Ground-state bootstrap of an anharmonic well in a magnetic field

A spinless particle of unit mass and charge moves in ℝ², with ħ = 1, in a uniform field B = 2 across the plane. H = ½(p − A)² + V, with A = ½B(−y, x) and
  V = 2x² + 0.1x⁴ − 2y² + y⁴ + 0.5x³.
Bound the ground energy E₀ on both sides.

Bounds, including those on V and trial energies, are rounded outwards (lower ones down, upper ones up). Widths, growth factors and percentages come from the printed numbers, and keep two significant digits.

Expanded,
  H = 0.5p_x² + 0.5p_y² − xp_y + yp_x + 0.1x⁴ + y⁴ + 0.5x³ + 2.5x² − 1.5y².
Means are averaged over the symmetry y → −y with complex conjugation. The equations of motion are
  i[H, x] = p_x + y
  i[H, y] = p_y − x
  i[H, p_x] = p_y − 0.4x³ − 1.5x² − 5x
  i[H, p_y] = −p_x − 4y³ + 3y
and stationarity gives
  O = y: ⟨p_y⟩ − ⟨x⟩ = 0
  O = p_x: ⟨p_y⟩ − 0.4⟨x³⟩ − 1.5⟨x²⟩ − 5⟨x⟩ = 0
  O = xy: ⟨xp_y⟩ + ⟨yp_x⟩ − ⟨x²⟩ + ⟨y²⟩ = 0
  O = xp_x: ⟨p_x²⟩ + ⟨xp_y⟩ + ⟨yp_x⟩ − 0.4⟨x⁴⟩ − 1.5⟨x³⟩ − 5⟨x²⟩ = 0
  O = yp_y: ⟨p_y²⟩ − ⟨xp_y⟩ − ⟨yp_x⟩ − 4⟨y⁴⟩ + 3⟨y²⟩ = 0
No operator lowers the ground energy, so ⟨O†[H, O]⟩ ≥ 0:
  O = x − iy: −⟨xp_y⟩ + ⟨yp_x⟩ + ⟨x²⟩ + ⟨y²⟩ + 1 ≥ 0
  O = p_x + ip_y: −⟨p_x²⟩ − ⟨p_y²⟩ + 0.4⟨x³p_y⟩ − 4⟨y³p_x⟩ + 1.5⟨x²p_y⟩ + 5⟨xp_y⟩ + 3⟨yp_x⟩ + 0.6⟨x²⟩ + 6⟨y²⟩ + 1.5⟨x⟩ + 1 ≥ 0
  O = p_x − ip_y: ⟨p_x²⟩ + ⟨p_y²⟩ − 0.4⟨x³p_y⟩ + 4⟨y³p_x⟩ − 1.5⟨x²p_y⟩ − 5⟨xp_y⟩ − 3⟨yp_x⟩ + 0.6⟨x²⟩ + 6⟨y²⟩ + 1.5⟨x⟩ + 1 ≥ 0
  O = p_x − ix: −⟨p_x²⟩ + ⟨xp_y⟩ − ⟨yp_x⟩ − 0.4⟨x⁴⟩ − 1.5⟨x³⟩ − 4.4⟨x²⟩ + 1.5⟨x⟩ + 3 ≥ 0
  O = p_y − iy: −⟨p_y²⟩ + ⟨xp_y⟩ − ⟨yp_x⟩ − 4⟨y⁴⟩ + 9⟨y²⟩ − 1 ≥ 0

The lowest Landau level and V ≥ −1.001, which a sum of squares proves, give E₀ ≥ −0.001. With mixed moments, H equals 0.4 + v†Gv, where the positive pivots of G's Gaussian elimination show that it is a sum of squares:
  v = (p_y, ip_x, y², x², iy, x, 1), G = [0.5, −0.325, 0, 0, −0.464, −0.5, 0; −0.325, 0.5, 0, 0.0908, 0.5, 1.08, 0.035; 0, 0, 1, 0, 0, 0, −1.04; 0, 0.0908, 0, 0.1, 0.0623, 0.25, −0.002; −0.464, 0.5, 0, 0.0623, 0.58, 0.985, 0.024; −0.5, 1.08, 0, 0.25, 0.985, 2.504, 0.0908; 0, 0.035, −1.04, −0.002, 0.024, 0.0908, 1.144], pivots ≈ 0.50, 0.29, 1.0, 0.071, 0.013, 0.027, 0.056
So E₀ ≥ 0.4.

By themselves, squares O†O with O above weight 2 add nothing, since their leading terms can't cancel. They count in the rows that impose both ⟨O†O⟩ ≥ 0 and ⟨O†[H, O]⟩ ≥ 0. The weights are 1 for x and y and 2 for each momentum. The table has the least and greatest ⟨H⟩ that the constraints allow, for all O up to a weight, from exactly checked semidefinite duals. The width between them is relative to E₀ − min V ≈ 2.18.

constraints | free moments | lower | upper | width | seconds
squares only | 16 | 0.47 | none | — | 0.02
both, weight 2 | 13 | 0.47 | 1.37 | 0.41 | 0.04
both, weight 3 | 27 | 1.140 | 1.35 | 0.096 | 0.09
both, weight 4 | 43 | 1.17797 | 1.1851 | 0.0033 | 0.4
both, weight 5 | 70 | 1.17817246 | 1.1781754 | 1.3×10⁻⁶ | 3

A trial state with 46 oscillator states a mode gives E₀ ≤ 1.17817307. With constraints left out at weight 4, each bound's distance from the opposite end of the best interval, [1.17817246, 1.17817307], grows by the factor in brackets:

restriction | lower | upper
momenta appear in no product | 1.111 (×330) | 1.37 (×28)
no product of two momenta | 1.1757 (×12) | 1.264 (×12)
no O above weight 2 mixes variables | 1.1727 (×27) | 1.268 (×13)
⟨O†[H, O]⟩ ≥ 0 only to weight 3, stationarity kept | 1.141 (×180) | 1.35 (×25)
⟨O†O⟩ only to weight 3 | 1.1683 (×49) | 1.29 (×16)

With ⟨H⟩ at most the trial state's energy, the constraints bound other means, beside uncertified values.

mean of | certified at weight 4 | an optimum with squares only
L = xp_y − yp_x | [0.1975, 0.2010] | 0.58
x² + y² | [0.7673, 0.7701] | 1.23
x | [−0.07348, −0.07345] | −0.070
x² − y² | [−0.3504, −0.3477] | −0.84
(x² + y²)² | [1.0539, 1.0591] | 1.52

The trial states (x + iy)ᵐ exp(−(x² + y²)/4v) have energies
  m = 0: 0.25/v + v + 3.3v² ≤ 1.430 at v = 0.29
  m = 1: 0.5/v − 1 + 2v + 9.9v² ≤ 2.113 at v = 0.26
At B = 0, weight 4 and a trial state put the ground energy in [0.86799, 0.86838], so the diamagnetic shift is in [0.309792, 0.310184]. Keeping the zero-field state adds B²⟨x² + y²⟩/8 ≈ 0.419, which is 35% above the shift's upper bound. In other fields, at weight 4:

B | E₀ | ⟨xp_y − yp_x⟩
1 | [0.950, 0.965] | [0.079, 0.095]
3 | [1.504, 1.516] | [0.363, 0.406]
4 | [1.886, 1.914] | [0.61, 0.79]